Quantum bond vibrations in a C₂₂H₁₆ skeleton with one six-membered ring, one seven-membered ring and two eight-membered rings

In a Su–Schrieffer–Heeger model without Coulomb terms, 22 π electrons in all, each of spin ½, move on 22 carbon atoms, bonded along 1–2–3–4–5–6–7–8–9–10–11–12–13–14–3, 1–17–16–15–13, 7–14, 9–22–21–20–19–18–10. The one-electron matrix h has −t on each of the 25 bonds, and each t is the coordinate of its own untruncated oscillator, with the potential (t − 1)²/κ and the quantum ω. In units of an unstrained bond's hopping, κ = 0.8 and ω = 0.1. Enclose the ground energy E, counted from the free oscillators' zero-point energy.

Bounds are rounded outwards (lower ones down, upper ones up), and both terms of a bond's energy are rounded so as to lower it. The tables' gaps come from the printed numbers.

At t = 1, det(x + h) = x²² − 25x²⁰ + 266x¹⁸ − 1579x¹⁶ − 2x¹⁵ + 5754x¹⁴ + 32x¹³ − 13327x¹² − 198x¹¹ + 19601x¹⁰ + 606x⁹ − 17696x⁸ − 962x⁷ + 9041x⁶ + 742x⁵ − 2178x⁴ − 210x³ + 145x² − 4x − 1. The occupied Hückel levels are −2.445, −2.172, −1.863, −1.714, −1.508, −1.466, −1.266, −1.106, −0.804, −0.162, −0.148, which before rounding give −29.305. A Lewis structure that doubles 1–2, 3–14, 4–5, 6–7, 8–9, 10–18, 11–12, 13–15, 16–17, 19–20, 21–22, at t = 1.8, gives E ≤ −11·2.8 = −30.8.

At any geometry the electrons' energy is at least −tr|X|, with X = h − μ, and tr|X| ≤ tr(A + XA⁻¹X)/2 for every matrix A > 0. That is quadratic in the t's, so H lies above a set of softened harmonic oscillators. For μ = 0 and a diagonal A, each atom adds −A/2. A bond gains −ct², with c the mean of 1/A on its two atoms, and its ground energy is −c/(1 − κc) + (ω/2)(√(1 − κc) − 1).
A = 2.3, as in McClelland's bound, gives E ≥ −22·1.15 − 25(0.6667 + 0.0097) = −42.21. Better, take A = 2.2 on the 16 atoms with two bonds and 2.6 on the six atoms with three bonds:
eleven bonds of type 2–2: c = 5/11, 1 − κc = 7/11, energy −0.7143 − 0.0102
ten bonds of type 2–3: c = 60/143, 1 − κc = 95/143, energy −0.6316 − 0.0093
four bonds of type 3–3: c = 5/13, 1 − κc = 9/13, energy −0.5556 − 0.0084
So E ≥ −(16·2.2 + 6·2.6)/2 − 11·0.7245 − 10·0.6409 − 4·0.564 = −42.0345.

From above, relaxing the bonds to t = 1 + κp, with p the bond order, moves the levels to −3.51, −3.15, −2.78, −2.54, −2.25, −2.15, −1.88, −1.66, −1.25, −0.49, −0.37, at an elastic cost of 7.467. From the unrounded levels, that determinant gives E ≤ −36.581, and mixing in states with one phonon and one electron–hole pair gives E ≤ −36.673 (40 ms). The unrounded levels' HOMO–LUMO gap goes from 0.217 to 0.753. The tables give upper minus lower bound relative to the upper bound's gain over Hückel, here 7.368. The choice A = |X|, with μ at the Fermi level, makes the inequality exact at one geometry. At the relaxed one its diagonal is 1.97, 1.88, 2.27, 1.93, 2.04, 1.93, 2.29, 1.78, 2.25, 2.20, 1.92, 1.92, 2.21, 2.14, 1.83, 1.96, 1.89, 1.88, 1.96, 1.92, 1.97, 1.90. The first two rows are worked above, and each later bound is a separate certificate with a full matrix A.
A | E ≥ | gap
a number | −42.21 | 75%
by number of bonds | −42.0345 | 73%
|X| with every t ≈ 1.47 | no bound: the oscillators are unstable | undefined
|X| at the relaxed geometry | −37.103 | 5.8%
optimized (60 ms) | −37.076 | 5.5%

At the relaxed geometry the comparison potential touches the true one and is convex, so for classical nuclei that geometry is the global minimum (to 10⁻⁶ in energy). The optimized A leaves frequencies of 0.26 to 0.83 times ω. Against the determinant it loses 0.495, 4.3% of that in the potential's minimum and 95.7% in zero-point energy, while the phonon admixture gains 0.092. Uncertified:
bonds | Hückel p | relaxed t | mean t in the lower bound
1–2 | 0.79 | 1.70 | 1.65
1–17 | 0.49 | 1.29 | 1.35
2–3 | 0.39 | 1.25 | 1.28
3–4 | 0.63 | 1.53 | 1.51
3–14 | 0.57 | 1.48 | 1.45
4–5 | 0.62 | 1.50 | 1.50
5–6 | 0.71 | 1.57 | 1.55
6–7 | 0.54 | 1.45 | 1.45
7–8 | 0.50 | 1.33 | 1.36
7–14 | 0.57 | 1.49 | 1.46
8–9 | 0.66 | 1.61 | 1.56
9–10 | 0.40 | 1.29 | 1.30
9–22 | 0.52 | 1.34 | 1.37
10–11 | 0.52 | 1.33 | 1.37
10–18 | 0.63 | 1.60 | 1.54
11–12 | 0.71 | 1.66 | 1.61
12–13 | 0.53 | 1.33 | 1.37
13–14 | 0.35 | 1.23 | 1.27
13–15 | 0.67 | 1.64 | 1.55
15–16 | 0.54 | 1.32 | 1.40
16–17 | 0.73 | 1.68 | 1.61
18–19 | 0.61 | 1.40 | 1.44
19–20 | 0.68 | 1.63 | 1.57
20–21 | 0.58 | 1.37 | 1.42
21–22 | 0.71 | 1.65 | 1.60

one change | range of relaxed t | E ≥, relaxed A | E ≥, optimized A | E ≤ | gap
ω = 0.03 | as above | −36.738 | −36.735 | −36.610 | 1.7%
ω = 0.3 | as above | −38.146 | −37.959 | −36.827 | 15%
ω = 0.5 | as above | −39.188 | −38.749 | −36.955 | 23%
ω = 1 | as above | −41.794 | −40.506 | −37.207 | 42%
κ = 0.1 | 1.03 to 1.08 | −30.302 | −30.297 | −30.213 | 9.3%
κ = 0.2 | 1.07 to 1.16 | −31.288 | −31.275 | −31.124 | 8.3%
κ = 0.3 | 1.10 to 1.25 | −32.266 | −32.246 | −32.038 | 7.6%
κ = 1.2 | 1.32 to 2.09 | unstable | −40.972 | −40.476 | 4.4%
κ = 1.5 | 1.38 to 2.38 | unstable | −43.932 | −43.385 | 3.9%